Resonant atoms and molecules on the edge-centred diamond lattice at filling 1

Each site of the infinite edge-centred diamond lattice (a B site divides each bond of a diamond lattice of A sites) holds any number of atoms a and molecules b, with n = n_a + 2n_b. An A site (1/3 of all) has 4 neighbours, and a B site has 2 neighbours.
H = −Σ_⟨ij⟩ K_ij + Σ u_i, with K_ij = a_i†a_j + ½b_i†b_j + h.c. and u = 4n(n − 1) + 4n_b − 2(b†a² + h.c.).
Bound e, the lowest energy per site at mean density ⟨n⟩ = 1.

Bounds and percentage ranges are rounded outwards (lower ends down, upper ends up). Gaps and other percentages come from the printed numbers.

Anderson's bound writes H as a sum of overlapping cluster Hamiltonians h, each at least its lowest level. A chemical potential handles the density: replacing u by v = u − 3n shifts e by −3. Each h conserves N = Σ n, so small N can be diagonalized (levels at or near the minimum are rounded down, to certified floors). For the tail of large N, h is bounded by a sum of one-site floors, since ±K_ij ≤ n_i + n_j, and b†a² + h.c. ≤ 4n_b + ¼n_a(n_a − 1) gives u ≥ −(11/2)n + (7/2)n².
A bond, from A to B, has h = −K₁₂ + ¼v₁ + ½v₂. On |0, b⟩, |0, a²⟩, |b, 0⟩, |a, a⟩, |a², 0⟩ it is [3, −√2, −1/2, 0, 0; −√2, 1, 0, −√2, 0; −1/2, 0, 3/2, 0, −½√2; 0, −√2, 0, −9/4, −√2; 0, 0, −½√2, −√2, 1/2]. For N = 0…5 the lowest levels are 0, −2.193, −3.2988, −3.142, −1.845, 0.665. For whole n the floor is 0.875n² − 3.125n ≥ 3n − 10.5 on A and 1.75n² − 5.25n ≥ 3n − 9.5 on B, so h ≥ 3N − 20, which is at least −2 from N = 6 on. So e ≥ 3 + 4/3 × (−3.2988) ≥ −1.399.

For the star of bonds around an A site, let h be u − 1.05n at the centre, plus the mean of 2u − 2.1n − 4K over its 4 neighbours. For N = 0…7 the lowest levels are 0, −2.805, −4.443, −5.556, −6.1816, −6.179, −5.083, −3.215, and none is below −0.701 from there to N = 11. For whole n the floor is 3.5n² − 10.55n ≥ 4.5n − 16.1 on the centre and 1.75n² − 4.275n ≥ 4.5n − 10.575 on each of 4 tips, so h ≥ 4.5N − 58.4, which is at least −4.4 from N = 12 on. The stars add up to H with u replaced by u − 1.05n, so e ≥ 1.05 + 1/3 × (−6.1816) ≥ −1.011.

Trial states bound e from above. The best Gutzwiller product of one-site states that was found has probabilities P(0), P(1), … ≈ 0.163, 0.626, 0.198, 0.013, <0.001, … with |⟨a⟩| = 0.89 and |⟨b⟩| = 0.07 on A, and 0.154, 0.726, 0.117, 0.003, <0.001, … with |⟨a⟩| = 0.77 and |⟨b⟩| = 0.05 on B. From its unrounded amplitudes, on-site energy 1.137 and hopping −1.827 give e ≤ −0.690. Products of clusters of 2 and 1 sites, holding 1/4 of the bonds, give −0.718. Those of 3 sites, holding 1/2 of the bonds, give −0.750.

In the table, a cluster's bonds first have equal weights within a class, each with its share of its ends. Then each u, n and bond gets its own weight. The chemical potential is optimized for every entry. Sectors up to the listed N (lower for a row's smaller clusters) are certified one by one, on symmetric states, which hold the lowest level by Perron–Frobenius. Gaps from the reweighted bounds to −0.750 are relative to T = 1.84, the size of the hopping energy in the cluster product.
clusters | sites | N ≤ | states in the largest sector | e ≥ (equal) | e ≥ (reweighted) | gap | seconds
bonds | 2 | 18 | 385 | −1.398 | −1.398 | 35% | 0.2
pairs of adjacent bonds | 3, 3 | 10 | 332 | −1.172 | −1.128 | 21% | 0.4
stars | 5, 3 | 15 | 6792 | −1.057 | −1.011 | 14% | 1

Once averaged over the lattice's symmetries, a state has the same ⟨n⟩, ⟨u⟩ and ⟨K⟩ throughout each class, and reweighting exploits that. The optimum of the equally weighted stars has these uncertified averages:
part | averages | its best share of the class's u or K
α: 1 A site of degree 4 | ⟨n⟩ = 1.07, ⟨u⟩ = 1.55 | 0.99
β: 4 B sites of degree 1 | ⟨n⟩ = 0.98, ⟨u⟩ = 0.64 | 0.98
4 bonds α–β | ⟨K⟩ = 1.45 | 0.99
γ: 1 B site of degree 2 | ⟨n⟩ = 0.95, ⟨u⟩ = 0.73 | 0.02
δ: 2 A sites of degree 1 | ⟨n⟩ = 1.02, ⟨u⟩ = 0.92 | 0.01
2 bonds γ–δ | ⟨K⟩ = 1.48 | 0.01
After reweighting, and leaving out any cluster whose bonds get almost no weight, ⟨u⟩ = 1.35 on A sites, ⟨u⟩ = 0.66 on B sites and ⟨K⟩ = 1.42 on bonds. Leaving the weights of n, of u or of the bonds unoptimized gives −1.023, −1.048 or −1.030. With all weights free, also making equivalent sites agree on every P(n) up to n = 4 gives −1.010. Thus −1.010 ≤ e ≤ −0.750, and the Gutzwiller bound is too high by 3.2% to 18% of T.

With the hopping scaled by s, using reweighted stars:
s | e ≥ | Gutzwiller e ≤
1/4 | −0.056 | 0.000
1/2 | −0.248 | −0.018
3/4 | −0.578 | −0.278
5/4 | −1.517 | −1.178
3/2 | −2.072 | −1.712
2 | −3.266 | −2.868
As e is concave in s, the true hopping energy at s = 1 is at least (−3.266 + 0.75)/1 = −2.516 and at most (−0.75 + 0.248)/0.5 = −1.004.